The lowest ¹P° level of charges −1, −1, +4/3 with masses 1, 1, ∞, by a spectral homotopy

Particles 1, 2 and 3 have charges −1, −1, +4/3 and masses 1, 1, ∞, and move in continuous space. The first two are identical, with spin ½. With ħ = 1,
H = p₁²/2 + p₂²/2 − 4/(3r₁) − 4/(3r₂) + 1/r₁₂,
where r₁ and r₂ are measured from particle 3.
The ¹P° sector has L = 1, odd parity and symmetry in the positions of 1 and 2. Its continuum starts at E∞ = −8/9, the 1s energy of the pair (1, 3). Enclose its lowest level E₁, relative to the binding energy B₁ = E∞ − E₁, taking the bound on E₂ from a homotopy.

Bounds and the final ranges are rounded outwards (lower ends down, upper ends up), but Ritz values along the path to the nearest. Gaps, shortfalls and margins come from the printed numbers, unless stated otherwise.

The start. Dropping 1/r₁₂ leaves the hydrogenic H(0), whose lowest ¹P° levels are at least −1.11112 (1s2p), −0.98766 (1s3p), −0.94445 (1s4p), −0.92445 (1s5p), −0.91359 (1s6p), −0.90703 (1s7p), −0.90278 (1s8p), −0.89987 (1s9p) and −0.89778 (1s10p).

The homotopy. H(t) = H(0) + t × 1/r₁₂ increases with t, so a lower bound on a level holds for all later t. Each step picks a t at which level j is still under the known bound ρ on level j + 1, and bounds level j by Temple's inequality, Eⱼ ≥ ⟨H⟩ − σ²/(ρ − ⟨H⟩), for a function of 161 terms with variance σ². It starts from H(0)'s level 9, and rounds each bound down:
t | known | ⟨H(t)⟩ | σ² | new
0.125 | E₉ ≥ −0.89778 | −0.897892 | 4.99e-9 | E₈ ≥ −0.89794
0.25 | E₈ ≥ −0.89794 | −0.898037 | 1.63e-8 | E₇ ≥ −0.89821
0.365 | E₇ ≥ −0.89821 | −0.898423 | 2.84e-8 | E₆ ≥ −0.89856
0.49 | E₆ ≥ −0.89856 | −0.898721 | 3.73e-8 | E₅ ≥ −0.89896
0.615 | E₅ ≥ −0.89896 | −0.899156 | 3.89e-8 | E₄ ≥ −0.89936
0.75 | E₄ ≥ −0.89936 | −0.899476 | 3.11e-8 | E₃ ≥ −0.89975
0.885 | E₃ ≥ −0.89975 | −0.900037 | 2.12e-8 | E₂ ≥ −0.90012
So the index falls from 9 to 2, and that level's Ritz value at t = 1 is −0.89507.

The lowest Ritz values along the path, in the homotopy's space of 161 terms:
t | E₁ | E₂ | E₃ | E₄ | E₅
0 | −1.11111 | −0.98765 | −0.94444 | −0.92444 | −0.91358
0.25 | −1.03399 | −0.95366 | −0.92539 | −0.91227 | −0.90514
0.5 | −0.97457 | −0.92712 | −0.91044 | −0.90270 | −0.89849
0.75 | −0.93116 | −0.90769 | −0.89948 | −0.89567 | −0.89360
1 | −0.90282 | −0.89507 | −0.89236 | −0.89111 | −0.89028

Temple and Lehmann. Take the bound on E₂ as ρ = −0.90012. No level lies between E₁ and ρ, so (H − E₁)(H + 0.90012) ≥ 0. Any ψ with ⟨H⟩ < −0.90012 and variance σ² then gives E₁ ≥ ⟨H⟩ − σ²/(−0.90012 − ⟨H⟩). Temple's bound uses the lowest Rayleigh–Ritz function, and Lehmann's the function that maximizes the right-hand side, among
ψ = [w₂P(Ω) + w₁P(Ω − 2)] exp(−1.33r₁ − 0.34r₂) + w₂P(Ω − 2) exp(−1.5r₁ − 1.5r₂) + (1 ↔ 2),
where wⱼ = xⱼ + iyⱼ, and each P(n) is any polynomial of degree n in r₁, r₂, r₁₂ (absent for n < 0). For φ = w₂ exp(−1.33r₁ − 0.34r₂), with θᵢ the angle at particle i,
Hφ/φ ≈ −0.94225 − 0.00333/r₁ − 0.653/r₂ + 1/r₁₂,
[H, r₁₂]φ/φ ≈ −3/r₁₂ + 1.33 cos θ₁ + 0.34 cos θ₂ + w₁/(w₂r₁₂),
so a factor 1 + 0.5r₁₂ cancels φ's pole at r₁₂ = 0. The table gives the Ritz upper bound, that function's variance, the two lower bounds, and the gap from Lehmann to Ritz.
Ω | terms | Ritz | σ² | Temple | Lehmann | gap/B₁ | seconds
0 | 1 | −0.885 | 0.00609 | – | – | – | 0.01
1 | 4 | −0.899 | 3.92e-4 | – | – | – | 0.01
2 | 12 | −0.90208 | 2.42e-4 | −1.03 | −0.943 | 2.9 | 0.03
3 | 28 | −0.90267 | 5.07e-5 | −0.923 | −0.9068 | 0.30 | 0.07
4 | 55 | −0.90279 | 1.40e-5 | −0.9081 | −0.90321 | 0.030 | 0.2
5 | 96 | −0.902814 | 2.62e-6 | −0.90379 | −0.902864 | 0.0036 | 0.5
6 | 154 | −0.9028181 | 4.81e-7 | −0.90300 | −0.9028253 | 5.2e-4 | 1
Up to Ω = 1 the Ritz value exceeds −0.90012, so no lower bound is given. At Ω = 2, by the unrounded values, Lehmann gives up about 2.4e-4 in ⟨H⟩ to cut σ² from 2.42e-4 to 7.08e-5. Interval arithmetic certifies −0.9028253 ≤ E₁ ≤ −0.9028181, and the upper bound gives the scale B₁ ≈ 0.01393.

A certificate of 8 terms:
ψ = (r₂ + 0.085r₁₂ − 0.093r₂² − 0.072r₁r₂ + 0.067r₁r₁₂ + 0.01r₂³) w₂ exp(−1.33r₁ − 0.34r₂) + (1.3 + 1.4r₁₂) w₂ exp(−1.5r₁ − 1.5r₂) + (1 ↔ 2)
has ⟨H⟩ ≈ −0.90254 and σ² ≈ 3.73e-5. Subtracting 3.73e-5/0.00242 gives E₁ ≥ −0.918, which is 1.1 B₁ short of the upper bound. Refitting without each term in turn, with unrounded coefficients, multiplies the shortfall by 7.6, 1.6, 1.7, 2.1, 1.9, 6.1, 1.3, 1.5.

Where the slack in E₁ is. By quadrature, each range of the larger distance holds these shares of the Ritz function's probability and variance:
max(r₁, r₂) | probability at Ω = 5 | σ² at Ω = 2 | σ² at Ω = 5
below 0.4 | < 0.1% | 2.0% | 18.5%
0.4 to 2 | < 0.1% | 56.4% | 57.1%
2 to 20 | 79.8% | 38.6% | 18.9%
20 to 40 | 20.0% | 3.0% | 4.2%
above 40 | 0.2% | < 0.1% | 1.3%

What the starting level buys:
start at t = 0 | steps in t | E₂ ≥ | margin over E₁'s upper bound, in B₁
E₂ ≥ −0.98766 | none | −0.98766 | too low
E₃ ≥ −0.94445 | 0.325 | −0.94569 | too low
E₄ ≥ −0.92445 | 0.26, 0.515 | −0.92628 | too low
E₅ ≥ −0.91359 | 0.215, 0.425, 0.64 | −0.91567 | too low
E₆ ≥ −0.90703 | 0.185, 0.36, 0.54, 0.73 | −0.90925 | too low
E₇ ≥ −0.90278 | 0.16, 0.315, 0.47, 0.63, 0.795 | −0.90505 | too low
E₈ ≥ −0.89987 | 0.14, 0.275, 0.41, 0.55, 0.695, 0.845 | −0.90219 | 0.045
E₉ ≥ −0.89778 | 0.125, 0.25, 0.365, 0.49, 0.615, 0.75, 0.885 | −0.90012 | 0.19
For comparison, Bazley's method, which replaces 1/r₁₂ by the inverse of the matrix of r₁₂ on 8 hydrogenic states, gives E₂ ≥ −0.89778, a margin of 0.36 B₁.

What follows. Far out, the outer particle feels −1/(3r), so B = 1/(18ν²) defines an effective quantum number ν. The last 2 columns show how far each lower bound falls short of the best upper one, divided by that level's scale.
k | Bₖ | ν | H(0) | Lehmann
1 | 0.0139292 to 0.0139365 | 1.9965 to 1.9972 | 15 | 5.2e-4